Spectral gap of a quantum graph with eleven vertices and 14 wires

The wires are AB, AI, BC, BD, CF, CG, DE, FG, HK of length 1; AD, CE, EH, FJ, GH of length 2. The Hamiltonian is −d²/dx², with ψ continuous and outgoing slopes that add up to zero at each vertex, so λ₁ = 0. Bound the gap λ₂. Does an extra wire raise it or lower it?

Bounds are rounded outwards (lower ones down, upper ones up). Percentages and ratios come from the printed bounds.

Cutting AI, FJ or HK disconnects the graph, so rearrangement compares it only with an interval of the same length 19 (Nicaise): λ₂ ≥ π²/361 ≥ 0.0273.

From above, take ψ linear on each wire, with A = 9, B = 5, C = −1, D = 6, E = 2, F = −5, G = −4, H = −4, I = 10, J = −10, K = −5.

wire | ℓ | ∫ψ′² | ∫ψ | ∫ψ²
AB | 1 | 16 | 7 | 151/3
AD | 2 | 9/2 | 15 | 114
AI | 1 | 1 | 19/2 | 271/3
BC | 1 | 36 | 2 | 7
BD | 1 | 1 | 11/2 | 91/3
CE | 2 | 9/2 | 1 | 2
CF | 1 | 16 | −3 | 31/3
CG | 1 | 9 | −5/2 | 7
DE | 1 | 16 | 4 | 52/3
EH | 2 | 18 | −2 | 8
FG | 1 | 1 | −9/2 | 61/3
FJ | 2 | 25/2 | −15 | 350/3
GH | 2 | 0 | −8 | 32
HK | 1 | 1 | −9/2 | 61/3
all | 19 | 273/2 | 9/2 | 526

With its mean removed, λ₂ ≤ (273/2)/(526 − (9/2)²/19) = 10374/39895 ≤ 0.2601.

On all such functions, ∫ψ′² − 0.24∫ψ² has the diagonal (2.18, 2.76, 3.1, 2.18, 1.6, 2.18, 2.18, 1.6, 0.92, 0.34, 0.92) and the off-diagonals −1.04 for ℓ = 1 and −0.58 for ℓ = 2. Of its pivots 2.18, 2.26, 2.62, 1.12, 0.242, 0.758, −7.23, 2.61, 0.559, 0.081, 0.174, one is negative, so these functions' gap exceeds 0.24. The rest of a general ψ vanishes at the vertices, adds its energy without a cross term, and costs at least π²/4. By Cauchy–Schwarz, 1/λ₂ ≤ 1/0.24 + 4/π², so λ₂ ≥ 0.2187. Dividing the wires into equal elements, the same two arguments give:

length | nodes | lower | upper | width/upper | time
1 | 16 | 0.2440 | 0.2503 | 2.5% | 2 ms
1/2 | 35 | 0.2449 | 0.2465 | 0.65% | 2 ms
1/4 | 73 | 0.24513 | 0.24552 | 0.16% | 4 ms
1/8 | 149 | 0.245182 | 0.245278 | 0.039% | 10 ms

On a wire of length ℓ, a solution of energy k² is fixed by its end values, which allows an exact count. The number of levels below k² is Σ⌊kℓ/π⌋ plus the number of negative Gaussian pivots of the vertex matrix with diagonal Σ cot kℓ and off-diagonals −1/sin kℓ.

Here every kℓ is below π, so only the pivots count.

k | pivots, A to K | count
0.49517 | 4.36, 4.54, 5.24, 2.15, 0.238, −1.10, 50.9, 4.80, 1.01, 0.054, 0.00034 | 1
0.49518 | 4.36, 4.54, 5.24, 2.15, 0.238, −1.10, 50.8, 4.80, 1.01, 0.054, −0.00023 | 2

The count alone gives 0.2451933 ≤ λ₂ ≤ 0.2452033, and its lower bound is 9.0 times the first one.

An extra wire adds both a connection and some length. The same count is repeated for four of the 55 pairs of vertices, starting where the trial ψ differs most.

added | ℓ | trial ψ at its vertices | new λ₂ ≥ | new λ₂ ≤ | change of midpoint
IJ | 1 | 10, −10 | 0.27970 | 0.27971 | +14%
IJ | 3 | 10, −10 | 0.21350 | 0.21351 | −13%
IJ | 8 | 10, −10 | 0.099917 | 0.099918 | −59%
DF | 1 | 6, −5 | 0.29914 | 0.29915 | +22%
DF | 3 | 6, −5 | 0.28048 | 0.28049 | +14%
DF | 8 | 6, −5 | 0.16914 | 0.16915 | −31%
EK | 1 | 2, −5 | 0.25794 | 0.25795 | +5.2%
EK | 3 | 2, −5 | 0.25222 | 0.25223 | +2.9%
EK | 8 | 2, −5 | 0.11745 | 0.11746 | −52%
AD | 1 | 9, 6 | 0.23263 | 0.23264 | −5.1%
AD | 3 | 9, 6 | 0.19392 | 0.19393 | −21%
AD | 8 | 9, 6 | 0.11473 | 0.11474 | −53%

Among these, the largest rise is 22%, for DF of length 1, and the largest fall is 59%, for IJ of length 8.